LiHe₃⁸⁺ as a flat trigonal pyramid: a lower bound from the local energy, built term by term

An electron moves around these fixed nuclei, with positions (x, y, z) in bohr:
  1: charge 3 at (0, 0, 0.26)
  2: charge 2 at (1.29, 0, −0.3)
  3: charge 2 at (−0.64, 1.12, −0.3)
  4: charge 2 at (−0.64, −1.12, −0.3)
E is the ground-state energy. In atomic units, without the constant repulsion between the nuclei, H = −∇²/2 + V, where V is the sum over the nuclei of −(charge)/(distance from the nucleus). Write Δ for ∇².
A variational calculation with many Gaussians gives E ≈ −8.82 (computed). The task is to prove a lower bound without a basis set.

Terms that are alike share a coefficient, and are written as sums:
  Σ is over all the nuclei
  Σ_A is over nucleus 1
  Σ_B is over nuclei 2, 3 and 4
  Σ_K is over the pairs (1, 2), (1, 3) and (1, 4), 1.4 apart
Inside a sum, a is the electron's distance from the first nucleus and b from the second. So |∇a| = 1 and Δa = 2/a, and c = ∇a·∇b is the cosine of the angle between the directions to the two nuclei. Also r² = x² + y² + z².

The local energy of φ = exp(−S) is
  W = Hφ/φ = V + ΔS/2 − |∇S|²/2.
For any state ψ, integration by parts gives ⟨ψ|H − W|ψ⟩ = ∫|∇ψ − ψ∇φ/φ|²/2 ≥ 0, so E ≥ inf W (Barta's inequality). Here S must be finite inside the region. It may have cusps, but no kink across a surface, which would add a delta function to W. W is concave in the coefficients of S, so optimizing them is a convex problem with one constraint for each configuration, and only a few constraints are active. Adding a multiple of f to S changes W at the rate Δf/2 − ∇S·∇f. It can raise the best bound by at most its coefficient times the sum of these rates, weighted by the active constraints' Lagrange multipliers. Limits are for ε → 0⁺. Where W diverges, the constraint is that its leading coefficient is not negative, and the rates are those of that coefficient. The rates use the printed coefficients. Multipliers and optimized values are only computed. The multipliers add up to 1, apart from those where W diverges, and negligible ones are left out. “Proved” means that W ≥ the bound was verified for all configurations by interval arithmetic on boxes, with 1/r as a coordinate far away, and with each pole bounded through its coefficient. Proved bounds are rounded down, and the gaps and their percentages come from the bounds and E as printed.

Start with S = α Σ_A(a) + β Σ_B(a), a product of orbitals on all the nuclei. W's poles at the nuclei must not be negative, so α ≥ 3 and β ≥ 2. But far away all the ∇a are parallel, so |∇S|² tends to at least 81, and the best bound is only −81/2. S needs each cusp only near its own nucleus.

Each new term comes from a scan of simple ones, with additive constants sized from the variational calculation. Every candidate in turn is added, with all the coefficients roughly optimized, and one is picked by how close its bound comes to the computed E, with a penalty for a long formula. The other candidates shown are sampled afterwards, favouring those that gain, but leaving out any that beat it or nearly tie. Pairs of the candidates shown are tried too, though some may be skipped. A pair is kept only if it looks clearly better than those tried that include the term picked and have no tiny coefficient. The search also tries dropping a term that it added earlier, or changing any additive constant in it. These tries are reported only when they are adopted.

Round 1. About 130 candidates are tried for a term γf, including these:
  f = ln(30 Σ_A(exp(−1.5a)) + Σ_B(exp(−1.5a))).
  f = Σ_B(√(0.5 + a²)), Δf = Σ_B(3/√(0.5 + a²) − a²/((0.5 + a²)√(0.5 + a²))).
  f = Σ_A(ln(0.5 + a²)), Δf = Σ_A(6/(0.5 + a²) − 4a²/(0.5 + a²)²).
  f = z/(0.5 + r²)², Δf = 24r²z/(0.5 + r²)⁴ − 20z/(0.5 + r²)³.
With all the coefficients optimized again:
  f | best γ | bound
  ln(30 Σ_A(exp(−1.5a)) + Σ_B(exp(−1.5a))) | −8.0 | −8.99
  Σ_B(√(0.5 + a²)) | −4.2 | −12.33
  Σ_A(ln(0.5 + a²)) | no gain (meaning under about 1% of what is left to gain)
  z/(0.5 + r²)² | no gain
Keep ln(30 Σ_A(exp(−1.5a)) + Σ_B(exp(−1.5a))), so that S = α Σ_A(a) + β Σ_B(a) + γ ln(30 Σ_A(exp(−1.5a)) + Σ_B(exp(−1.5a))).
With γ = −8, β = 0.09 and α = −8.81, E ≥ −9.001 is proved, which leaves a gap of 0.18 to the computed E.
At the optimum, the active constraints are:
  (1) (0, 0, −0.35), 0.61 from nucleus 1: multiplier 0.51
  (2) (0, 0, 0.48), 0.22 from nucleus 1: multiplier 0.42
  (3) (1.14, 0, −0.12), 0.23 from nucleus 2: multiplier 0.07

Round 2. About 130 candidates are tried for a term δf, including these:
  f = Σ_K((a − b)²), Δf = Σ_K(12 − 4a/b − 4b/a − 4c).
  f = Σ_A(√(0.2 + a²)), Δf = Σ_A(3/√(0.2 + a²) − a²/((0.2 + a²)√(0.2 + a²))).
  f = Σ_K(ln(a + b)), Δf = Σ_K(2/(a(a + b)) + 2/(b(a + b)) − 2(1 + c)/(a + b)²).
  f = ln(0.03 Σ_A(exp(−3a)) + Σ_B(exp(−3a))).
  f = Σ_K(1/(a + b)), Δf = Σ_K(−2/(a(a + b)²) − 2/(b(a + b)²) + 4(1 + c)/(a + b)³).
With all the coefficients optimized again:
  f | rates at (1), (2), (3) | weighted sum | best δ | bound
  Σ_K((a − b)²) | 13.2, −15.0, −4.92 | 0.088 | no gain
  Σ_A(√(0.2 + a²)) | −0.70, 1.4, 0.37 | 0.26 | 0.071 | −8.988
  Σ_K(ln(a + b)) | −1.6, −1.0, 2.8 | −1.0 | −0.11 | −8.907
  ln(0.03 Σ_A(exp(−3a)) + Σ_B(exp(−3a))) | 2.8, 3.3, −12 | 2.0 | 0.015 | −8.976
  Σ_K(1/(a + b)) | 1.3, 1.5, −1.9 | 1.2 | 0.080 | −8.923
Keep Σ_K(ln(a + b)), so that S = α Σ_A(a) + β Σ_B(a) + γ ln(30 Σ_A(exp(−1.5a)) + Σ_B(exp(−1.5a))) + δ Σ_K(ln(a + b)).
With δ = −0.1, γ = −8.5, β = 0.156 and α = −9.38, E ≥ −8.912 is proved, which leaves a gap of 0.092.
At the optimum, the active constraints are:
  (1) (0.01, 0, −0.48), 0.74 from nucleus 1: multiplier 0.77
  (2) (0, 0, 0.66), 0.40 from nucleus 1: multiplier 0.21
  (3) (1.25, 0, 0.03), 0.33 from nucleus 2: multiplier 0.02
  (4) (ε, 0, 0.26), on nucleus 1: εW → α − 1.48γ + 2.13δ − 3 (to three digits), multiplier 1.3

Round 3. About 120 candidates are tried for a term ηf, including these:
  f = ln(Σ(1/(2 + a)⁴)), for which, with m for the sum, ∇m = Σ((−4/(2 + a)⁵)∇a), Δm = Σ(20/(2 + a)⁶ − 8/(a(2 + a)⁵)) and Δf = Δm/m − |∇m|²/m².
  f = 1/Σ(1/(1 + a)), for which, with m for the sum, ∇m = Σ((−1/(1 + a)²)∇a), Δm = Σ(2/(1 + a)³ − 2/(a(1 + a)²)) and Δf = 2|∇m|²/m³ − Δm/m².
  f = Σ_K((a − b)²/(a + b)²), Δf = Σ_K(4(a − b)/(a(a + b)²) − 4(a − b)/(b(a + b)²) + 4(1 − c)/(a + b)² − 4(a − b)²/(a(a + b)³) − 4(a − b)²/(b(a + b)³) + 12(1 + c)(a − b)²/(a + b)⁴).
  f = 1/Σ(1/(2 + a)), for which, with m for the sum, ∇m = Σ((−1/(2 + a)²)∇a), Δm = Σ(2/(2 + a)³ − 2/(a(2 + a)²)) and Δf = 2|∇m|²/m³ − Δm/m².
With all the coefficients optimized again:
  f | rates at (1), (2), (3), (4) | weighted sum | best η | bound
  ln(Σ(1/(2 + a)⁴)) | 1.5, 2.0, −1.1, −1.5 | −0.40 | −0.11 | −8.869
  1/Σ(1/(1 + a)) | −0.175, −0.356, 0.101, 0.198 | 0.050 | 0.98 | −8.863
  Σ_K((a − b)²/(a + b)²) | 3.3, 4.6, −0.59, −8.5 | −7.6 | −0.0064 | −8.881
  1/Σ(1/(2 + a)) | −0.123, −0.332, 0.0411, 0.131 | 0.0067 | 2.3 | −8.893
Keep 1/Σ(1/(1 + a)), so that S = α Σ_A(a) + β Σ_B(a) + γ ln(30 Σ_A(exp(−1.5a)) + Σ_B(exp(−1.5a))) + δ Σ_K(ln(a + b)) + η/Σ(1/(1 + a)).
With η = 1, δ = −0.15, γ = −7.4, β = 0.1423 and α = −7.843, E ≥ −8.865 is proved, which leaves a gap of 0.045.
At the optimum, the active constraints are:
  (1) (0.32, 0, 0.07), 0.37 from nucleus 1: multiplier 0.36
  (2) (0.01, 0, −0.32), 0.58 from nucleus 1: multiplier 0.26
  (3) (0, 0, 0.59), 0.33 from nucleus 1: multiplier 0.22
  (4) (1.47, 0, 0.12), 0.46 from nucleus 2: multiplier 0.16
  (5) (ε, 0, 0.26), on nucleus 1: εW → α − 1.48γ + 2.13δ + 0.198η − 3 (to three digits), multiplier 0.62

Round 4. About 120 candidates are tried for a term ζf, including these:
  f = ln(10 Σ_A(exp(−4a)) + Σ_B(exp(−4a))).
  f = ln(5 Σ_A(exp(−2.5a)) + Σ_B(exp(−2.5a))).
  f = 1/Σ(a), for which, with m for the sum, ∇m = Σ((1)∇a), Δm = Σ(2/a) and Δf = 2|∇m|²/m³ − Δm/m².
  f = Σ_A(ln(0.2 + a²)), Δf = Σ_A(6/(0.2 + a²) − 4a²/(0.2 + a²)²).
With all the coefficients optimized again:
  f | rates at (1), (2), (3), (4), (5) | weighted sum | best ζ | bound
  ln(10 Σ_A(exp(−4a)) + Σ_B(exp(−4a))) | 0.49, 4.3, 1.0, 3.0, −4.0 | −0.49 | −0.049 | −8.849
  ln(5 Σ_A(exp(−2.5a)) + Σ_B(exp(−2.5a))) | 0.406, 2.73, 0.753, 2.49, −2.46 | −0.11 | −0.13 | −8.856
  1/Σ(a) | −0.11, −0.046, 0.21, 0.17, −0.056 | −0.013 | −0.16 | −8.862
  Σ_A(ln(0.2 + a²)) | 0.34, −2.7, 0.43, −2.5, 0 | −0.89 | −0.0045 | −8.861
Keep ln(10 Σ_A(exp(−4a)) + Σ_B(exp(−4a))), so that S = α Σ_A(a) + β Σ_B(a) + γ ln(30 Σ_A(exp(−1.5a)) + Σ_B(exp(−1.5a))) + δ Σ_K(ln(a + b)) + η/Σ(1/(1 + a)) + ζ ln(10 Σ_A(exp(−4a)) + Σ_B(exp(−4a))).
With ζ = −0.05, η = 1.35, δ = −0.165, γ = −6, β = 0.147 and α = −6.006, E ≥ −8.851 is proved, which leaves a gap of 0.031.
At the optimum, the active constraints are:
  (1) (0.45, 0, −0.09), 0.57 from nucleus 1: multiplier 0.5
  (2) (0, 0, 0.6), 0.34 from nucleus 1: multiplier 0.27
  (3) (−0.08, 0.14, 0.24), 0.16 from nucleus 1: multiplier 0.16
  (4) (1.74, 0, 0.13), 0.62 from nucleus 2: multiplier 0.07
  (5) (ε, 0, 0.26), on nucleus 1: εW → α − 1.48γ + 2.13δ + 0.198η − 4ζ − 3 (to three digits), multiplier 0.16

Round 5. About 110 candidates are tried for a term κf, including these:
  f = z²/√(0.2 + r²), Δf = −7z²/((0.2 + r²)√(0.2 + r²)) + 3r²z²/((0.2 + r²)²√(0.2 + r²)) + 2/√(0.2 + r²).
  f = z²/(0.5 + r²), Δf = 2/(0.5 + r²) − 14z²/(0.5 + r²)² + 8r²z²/(0.5 + r²)³.
  f = Σ_K(1/(0.05 + ab)), Δf = Σ_K(−2a/(b(0.05 + ab)²) − 2b/(a(0.05 + ab)²) − 2c/(0.05 + ab)² + 2a²/(0.05 + ab)³ + 2b²/(0.05 + ab)³ + 4abc/(0.05 + ab)³).
  f = Σ_K(1/(a² + b²)), Δf = Σ_K(−12/(a² + b²)² + 8a²/(a² + b²)³ + 8b²/(a² + b²)³ + 16abc/(a² + b²)³).
  f = Σ_B(ln(1 + a)), Δf = Σ_B(2/(a(1 + a)) − 1/(1 + a)²).
  f = Σ_K(ab/(0.1 + a + b)), Δf = Σ_K(2a/(b(0.1 + a + b)) + 2b/(a(0.1 + a + b)) + 2c/(0.1 + a + b) − 2a(2 + c)/(0.1 + a + b)² − 2b(2 + c)/(0.1 + a + b)² + 4ab(1 + c)/(0.1 + a + b)³).
The rates are left out, because not all their weighted sums are reliable.
With all the coefficients optimized again:
  f | best κ | bound
  z²/√(0.2 + r²) | −0.0065 | −8.8473
  z²/(0.5 + r²) | −0.012 | −8.8465
  Σ_K(1/(0.05 + ab)) | no gain
  Σ_K(1/(a² + b²)) | −0.0019 | −8.8470
  Σ_B(ln(1 + a)) | 0.023 | −8.8482
  Σ_K(ab/(0.1 + a + b)) | −0.0066 | −8.8485
Some of their pairs, including the one that looked best, as κf + νg:
  f | g | best κ, ν | bound
  z²/(0.5 + r²) | Σ_K(ab/(0.1 + a + b)) | −0.011, −0.016 | −8.843
  z²/√(0.2 + r²) | z²/(0.5 + r²) | 0.020, −0.032 | −8.846
  Σ_K(1/(a² + b²)) | Σ_K(ab/(0.1 + a + b)) | −0.016, 0.059 | −8.840
  Σ_B(ln(1 + a)) | Σ_K(ab/(0.1 + a + b)) | 0.099, 0.024 | −8.848
Keep Σ_K(1/(a² + b²)) and Σ_K(ab/(0.1 + a + b)), so that S = α Σ_A(a) + β Σ_B(a) + γ ln(30 Σ_A(exp(−1.5a)) + Σ_B(exp(−1.5a))) + δ Σ_K(ln(a + b)) + η/Σ(1/(1 + a)) + ζ ln(10 Σ_A(exp(−4a)) + Σ_B(exp(−4a))) + κ Σ_K(1/(a² + b²)) + ν Σ_K(ab/(0.1 + a + b)).
With ν = 0.06, κ = −0.016, ζ = −0.04, η = 0.5, δ = −0.19, γ = −6.84, β = 0.179 and α = −7.157, E ≥ −8.843 is proved, which leaves a gap of 0.023.
At the optimum, the active constraints are:
  (1) (0.24, 0.4, −0.15), 0.62 from nucleus 1: multiplier 0.36
  (2) (−0.105, 0.185, 0.253), 0.21 from nucleus 1: multiplier 0.32
  (3) (−0.01, 0, 0.68), 0.42 from nucleus 1: multiplier 0.16
  (4) (0.81, 0, −0.02), 0.56 from nucleus 2: multiplier 0.09
  (5) (1.63, 0, 0.18), 0.59 from nucleus 2: multiplier 0.07
  (6) (ε, 0, 0.26), on nucleus 1: εW → α − 1.48γ + 2.13δ + 0.198η − 4ζ + 2.8ν − 3 (to three digits), multiplier 0.22

Round 6. About 100 candidates are tried for a term τf, including these:
  f = ln(Σ(1/(0.2 + a)⁴)), for which, with m for the sum, ∇m = Σ((−4/(0.2 + a)⁵)∇a), Δm = Σ(20/(0.2 + a)⁶ − 8/(a(0.2 + a)⁵)) and Δf = Δm/m − |∇m|²/m².
  f = ln(0.1 Σ_A(exp(−1.5a)) + Σ_B(exp(−1.5a))).
  f = ln(1.5 Σ_A(exp(−1.5a)) + Σ_B(exp(−1.5a))).
  f = √(0.05 + r²), Δf = 3/√(0.05 + r²) − r²/((0.05 + r²)√(0.05 + r²)).
  f = Σ_K((a − b)²).
The rates are left out, because not all their weighted sums are reliable.
With all the coefficients optimized again:
  f | best τ | bound
  ln(Σ(1/(0.2 + a)⁴)) | no gain
  ln(0.1 Σ_A(exp(−1.5a)) + Σ_B(exp(−1.5a))) | no gain
  ln(1.5 Σ_A(exp(−1.5a)) + Σ_B(exp(−1.5a))) | −0.21 | −8.8363
  √(0.05 + r²) | −0.0075 | −8.8392
  Σ_K((a − b)²) | −0.0046 | −8.8399
Keep ln(1.5 Σ_A(exp(−1.5a)) + Σ_B(exp(−1.5a))), so that S = α Σ_A(a) + β Σ_B(a) + γ ln(30 Σ_A(exp(−1.5a)) + Σ_B(exp(−1.5a))) + δ Σ_K(ln(a + b)) + η/Σ(1/(1 + a)) + ζ ln(10 Σ_A(exp(−4a)) + Σ_B(exp(−4a))) + κ Σ_K(1/(a² + b²)) + ν Σ_K(ab/(0.1 + a + b)) + τ ln(1.5 Σ_A(exp(−1.5a)) + Σ_B(exp(−1.5a))).
With τ = −0.2, ν = 0.1, κ = −0.02, ζ = −0.056, η = −0.2, δ = −0.203, γ = −5.15, β = 0.2009 and α = −4.904, E ≥ −8.8372 is proved, which leaves a gap of 0.017.
At the optimum, the active constraints are:
  (1) (−0.12, 0.21, 0.27), 0.24 from nucleus 1: multiplier 0.43
  (2) (0.3, 0.52, −0.05), 0.68 from nucleus 1: multiplier 0.39
  (3) (0, 0, 0.78), 0.52 from nucleus 1: multiplier 0.1
  (4) (0.81, 0, −0.02), 0.56 from nucleus 2: multiplier 0.04
  (5) (1.68, 0, 0.03), 0.51 from nucleus 2: multiplier 0.04
  (6) (ε, 0, 0.26), on nucleus 1: εW → α − 1.48γ + 2.13δ + 0.198η − 4ζ + 2.8ν − 1.21τ − 3 (to three digits), multiplier 0.3

Round 7. The term 1/Σ(1/(1 + a)) now adds little, as the others alone can reach −8.8364.
Drop it, so that S = α Σ_A(a) + β Σ_B(a) + γ ln(30 Σ_A(exp(−1.5a)) + Σ_B(exp(−1.5a))) + δ Σ_K(ln(a + b)) + ζ ln(10 Σ_A(exp(−4a)) + Σ_B(exp(−4a))) + κ Σ_K(1/(a² + b²)) + ν Σ_K(ab/(0.1 + a + b)) + τ ln(1.5 Σ_A(exp(−1.5a)) + Σ_B(exp(−1.5a))).
With τ = −0.18, ν = 0.09, κ = −0.019, ζ = −0.057, δ = −0.202, γ = −5.15, β = 0.1947 and α = −4.897, E ≥ −8.8371 is proved, which leaves a gap of 0.017.
At the optimum, the active constraints are:
  (1) (−0.118, 0.209, 0.263), 0.24 from nucleus 1: multiplier 0.41
  (2) (0.29, 0.49, −0.1), 0.67 from nucleus 1: multiplier 0.38
  (3) (−0.01, 0, 0.76), 0.50 from nucleus 1: multiplier 0.12
  (4) (0.79, 0, −0.04), 0.56 from nucleus 2: multiplier 0.05
  (5) (1.7, 0, 0.05), 0.54 from nucleus 2: multiplier 0.04
  (6) (ε, 0, 0.26), on nucleus 1: εW → α − 1.48γ + 2.13δ − 4ζ + 2.8ν − 1.21τ − 3 (to three digits), multiplier 0.29

Round 8. About 100 candidates are tried for a term ηf, including these:
  f = ln(0.2 Σ_A(exp(−2.5a)) + Σ_B(exp(−2.5a))).
  f = ln(0.1 Σ_A(exp(−3a)) + Σ_B(exp(−3a))).
  f = z²/(0.2 + r²)², Δf = 2/(0.2 + r²)² − 28z²/(0.2 + r²)³ + 24r²z²/(0.2 + r²)⁴.
One more from the sample is left out, because its weighted sum of rates is unreliable.
With all the coefficients optimized again:
  f | rates at (1), (2), (3), (4), (5), (6) | weighted sum | best η | bound
  ln(0.2 Σ_A(exp(−2.5a)) + Σ_B(exp(−2.5a))) | −0.70, 1.7, 4.5, −6.3, 3.3, −1.7 | 0.22 | 0.019 | −8.8335
  ln(0.1 Σ_A(exp(−3a)) + Σ_B(exp(−3a))) | −0.32, 2.2, 5.7, −9.2, 3.9, −2.1 | 0.48 | 0.0071 | −8.8338
  z²/(0.2 + r²)² | −4.2, 2.5, −0.50, 1.4, 0.095, 0 | −0.76 | no gain
Keep ln(0.2 Σ_A(exp(−2.5a)) + Σ_B(exp(−2.5a))), so that S = α Σ_A(a) + β Σ_B(a) + γ ln(30 Σ_A(exp(−1.5a)) + Σ_B(exp(−1.5a))) + δ Σ_K(ln(a + b)) + ζ ln(10 Σ_A(exp(−4a)) + Σ_B(exp(−4a))) + κ Σ_K(1/(a² + b²)) + ν Σ_K(ab/(0.1 + a + b)) + τ ln(1.5 Σ_A(exp(−1.5a)) + Σ_B(exp(−1.5a))) + η ln(0.2 Σ_A(exp(−2.5a)) + Σ_B(exp(−2.5a))).
With η = 0.02, τ = −0.27, ν = 0.09, κ = −0.023, ζ = −0.05, δ = −0.205, γ = −5.2, β = 0.189 and α = −5.01, E ≥ −8.8364 is proved, which leaves a gap of 0.016.

In all, S = −5.01 Σ_A(a) + 0.189 Σ_B(a) − 5.2 ln(30 Σ_A(exp(−1.5a)) + Σ_B(exp(−1.5a))) − 0.205 Σ_K(ln(a + b)) − 0.05 ln(10 Σ_A(exp(−4a)) + Σ_B(exp(−4a))) − 0.023 Σ_K(1/(a² + b²)) + 0.09 Σ_K(ab/(0.1 + a + b)) − 0.27 ln(1.5 Σ_A(exp(−1.5a)) + Σ_B(exp(−1.5a))) + 0.02 ln(0.2 Σ_A(exp(−2.5a)) + Σ_B(exp(−2.5a)))
gives E ≥ −8.8364. The gap is 0.19% of the binding energy, −E.